Lehmann's and Ritz's bounds from two functions for a linear rotor in an axial field

(a) A linear rotor has H = L² + V with V = (1/2) cos θ + (1/4) cos²θ − 2 cos³θ, in units of its rotational constant. E₀ < E₁ < … are its levels among functions of θ alone. Enclose E₀ and E₁ with 2 × 2 matrices.
(b) As in (a), with V = 2 cos θ + (1/4) cos²θ − 2 cos³θ.
(c) As in (a), with V = 4 cos θ + (1/4) cos²θ − 2 cos³θ.

Bounds, including those on roots, are rounded outwards (lower ones down, upper ones up). Percentage gaps come from the rounded numbers as printed.

(a) Here ∇²ψ = ψ″ + ψ′ cot θ, with weight sin θ. With c = cos θ ∈ [−1, 1], V = −2c³ + c²/4 + c/2.

Without V, level n is n(n + 1). Since
  V + 5/4 = −2c³ + c²/4 + c/2 + 5/4 = (1 − c)[2(c + 7/16)² + 111/128] ≥ 0
min–max gives E₂ ≥ 6 − 5/4 = 19/4.

Put K = H − 19/4, and take χ₁ = 1 and χ₂ = c. Then Kχ₁ = −2c³ + c²/4 + c/2 − 19/4 and Kχ₂ = −2c⁴ + c³/4 + c²/2 − 11c/4. Averaging over the normalized measure, ⟨cⁿ⁺²⟩/⟨cⁿ⟩ = (n + 1)/(n + 3) and odd moments vanish, so ⟨c²⟩ = 1/3, ⟨c⁴⟩ = 1/5, ⟨c⁶⟩ = 1/7 and ⟨c⁸⟩ = 1/9. Then
  A₁₁ = (χ₁, Kχ₁) = ⟨−2c³ + c²/4 + c/2 − 19/4⟩ = 1/12 − 19/4 = −14/3
  A₁₂ = (χ₁, Kχ₂) = ⟨−2c⁴ + c³/4 + c²/2 − 11c/4⟩ = −2/5 + 1/6 = −7/30
  A₂₂ = (χ₂, Kχ₂) = ⟨−2c⁵ + c⁴/4 + c³/2 − 11c²/4⟩ = 1/20 − 11/12 = −13/15
  B₁₁ = (Kχ₁, Kχ₁) = ⟨4c⁶ − c⁵ − 31c⁴/16 + 77c³/4 − 17c²/8 − 19c/4 + 361/16⟩ = 4/7 − 31/80 − 17/24 + 361/16 = 2314/105
  B₁₂ = (Kχ₁, Kχ₂) = ⟨4c⁷ − c⁶ − 31c⁵/16 + 61c⁴/4 − 13c³/8 − 15c²/4 + 209c/16⟩ = −1/7 + 61/20 − 5/4 = 58/35
  B₂₂ = (Kχ₂, Kχ₂) = ⟨4c⁸ − c⁷ − 31c⁶/16 + 45c⁵/4 − 9c⁴/8 − 11c³/4 + 121c²/16⟩ = 4/9 − 31/112 − 9/40 + 121/48 = 776/315
and the overlaps are S = [[1, 0], [0, 1/3]]. A is negative definite, with determinant 399/100.

Write E = 19/4 − s. Ritz's det(A + sS) = 0 is 300s² − 2180s + 3591 = 0, with roots of at least 4.7428 and 2.5237. Lehmann's det(B + sA) = 0 is 75411s² − 563648s + 974192 = 0, with roots of at most 4.761 and 2.7135. The latter is Ritz's method for 1/K on the vectors Kχ, and gives lower bounds on E₀ and E₁, since K has no third negative level.

So −0.0110 ≤ E₀ ≤ 0.0072 and 2.0365 ≤ E₁ ≤ 2.2263, gaps of 0.86% and 8.9% of the numerical spacing. The uncertified numerical values are −0.00028 and 2.12358.

(b) With c = cos θ ∈ [−1, 1], V = −2c³ + c²/4 + 2c.

Without V, level n is n(n + 1). Since
  V + 3/4 = −2c³ + c²/4 + 2c + 3/4 = 2(c + 1/2)²(1 − c) + (1/4)(c + 1)² ≥ 0
min–max gives E₂ ≥ 6 − 3/4 = 21/4.

Put K = H − 21/4, and take χ₁ = 1 and χ₂ = c. Then Kχ₁ = −2c³ + c²/4 + 2c − 21/4 and Kχ₂ = −2c⁴ + c³/4 + 2c² − 13c/4. Averaging over the normalized measure, ⟨cⁿ⁺²⟩/⟨cⁿ⟩ = (n + 1)/(n + 3) and odd moments vanish, so ⟨c²⟩ = 1/3, ⟨c⁴⟩ = 1/5, ⟨c⁶⟩ = 1/7 and ⟨c⁸⟩ = 1/9. Then
  A₁₁ = (χ₁, Kχ₁) = ⟨−2c³ + c²/4 + 2c − 21/4⟩ = 1/12 − 21/4 = −31/6
  A₁₂ = (χ₁, Kχ₂) = ⟨−2c⁴ + c³/4 + 2c² − 13c/4⟩ = −2/5 + 2/3 = 4/15
  A₂₂ = (χ₂, Kχ₂) = ⟨−2c⁵ + c⁴/4 + 2c³ − 13c²/4⟩ = 1/20 − 13/12 = −31/30
  B₁₁ = (Kχ₁, Kχ₁) = ⟨4c⁶ − c⁵ − 127c⁴/16 + 22c³ + 11c²/8 − 21c + 441/16⟩ = 4/7 − 127/80 + 11/24 + 441/16 = 5671/210
  B₁₂ = (Kχ₁, Kχ₂) = ⟨4c⁷ − c⁶ − 127c⁵/16 + 18c⁴ + 15c³/8 − 17c² + 273c/16⟩ = −1/7 + 18/5 − 17/3 = −232/105
  B₂₂ = (Kχ₂, Kχ₂) = ⟨4c⁸ − c⁷ − 127c⁶/16 + 14c⁵ + 19c⁴/8 − 13c³ + 169c²/16⟩ = 4/9 − 127/112 + 19/40 + 169/48 = 2083/630
and the overlaps are S = [[1, 0], [0, 1/3]]. A is negative definite, with determinant 4741/900.

Write E = 21/4 − s. Ritz's det(A + sS) = 0 is 300s² − 2480s + 4741 = 0, with roots of at least 5.2651 and 3.0014. Lehmann's det(B + sA) = 0 is 696927s² − 5795972s + 11166805 = 0, with roots of at most 5.2843 and 3.0322.

So −0.0343 ≤ E₀ ≤ −0.0151 and 2.2178 ≤ E₁ ≤ 2.2486, gaps of 0.85% and 1.4% of the numerical spacing. The uncertified numerical values are −0.02363 and 2.23815.

(c) With c = cos θ ∈ [−1, 1], V = −2c³ + c²/4 + 4c.

Without V, level n is n(n + 1). Since
  V + 17/8 = −2c³ + c²/4 + 4c + 17/8 = (c + 3/4)²(13/4 − 2c) + (c/4 + 19/64) ≥ 0
min–max gives E₂ ≥ 6 − 17/8 = 31/8.

Put K = H − 31/8, and take χ₁ = 1 and χ₂ = c. Then Kχ₁ = −2c³ + c²/4 + 4c − 31/8 and Kχ₂ = −2c⁴ + c³/4 + 4c² − 15c/8. Averaging over the normalized measure, ⟨cⁿ⁺²⟩/⟨cⁿ⟩ = (n + 1)/(n + 3) and odd moments vanish, so ⟨c²⟩ = 1/3, ⟨c⁴⟩ = 1/5, ⟨c⁶⟩ = 1/7 and ⟨c⁸⟩ = 1/9. Then
  A₁₁ = (χ₁, Kχ₁) = ⟨−2c³ + c²/4 + 4c − 31/8⟩ = 1/12 − 31/8 = −91/24
  A₁₂ = (χ₁, Kχ₂) = ⟨−2c⁴ + c³/4 + 4c² − 15c/8⟩ = −2/5 + 4/3 = 14/15
  A₂₂ = (χ₂, Kχ₂) = ⟨−2c⁵ + c⁴/4 + 4c³ − 15c²/8⟩ = 1/20 − 5/8 = −23/40
  B₁₁ = (Kχ₁, Kχ₁) = ⟨4c⁶ − c⁵ − 255c⁴/16 + 35c³/2 + 225c²/16 − 31c + 961/64⟩ = 4/7 − 51/16 + 75/16 + 961/64 = 7655/448
  B₁₂ = (Kχ₁, Kχ₂) = ⟨4c⁷ − c⁶ − 255c⁵/16 + 27c⁴/2 + 233c³/16 − 23c² + 465c/64⟩ = −1/7 + 27/10 − 23/3 = −1073/210
  B₂₂ = (Kχ₂, Kχ₂) = ⟨4c⁸ − c⁷ − 255c⁶/16 + 19c⁵/2 + 241c⁴/16 − 15c³ + 225c²/64⟩ = 4/9 − 255/112 + 241/80 + 75/64 = 47417/20160
and the overlaps are S = [[1, 0], [0, 1/3]]. A is negative definite, with determinant 18851/14400.

Write E = 31/8 − s. Ritz's det(A + sS) = 0 is 4800s² − 26480s + 18851 = 0, with roots of at least 4.676 and 0.839. Lehmann's det(B + sA) = 0 is 25335744s² − 178157744s + 272539191 = 0, with roots of at most 4.783 and 2.25.

So −0.908 ≤ E₀ ≤ −0.801 and 1.625 ≤ E₁ ≤ 3.036, gaps of 3.0% and 40% of the numerical spacing. The uncertified numerical values are −0.8440 and 2.6819.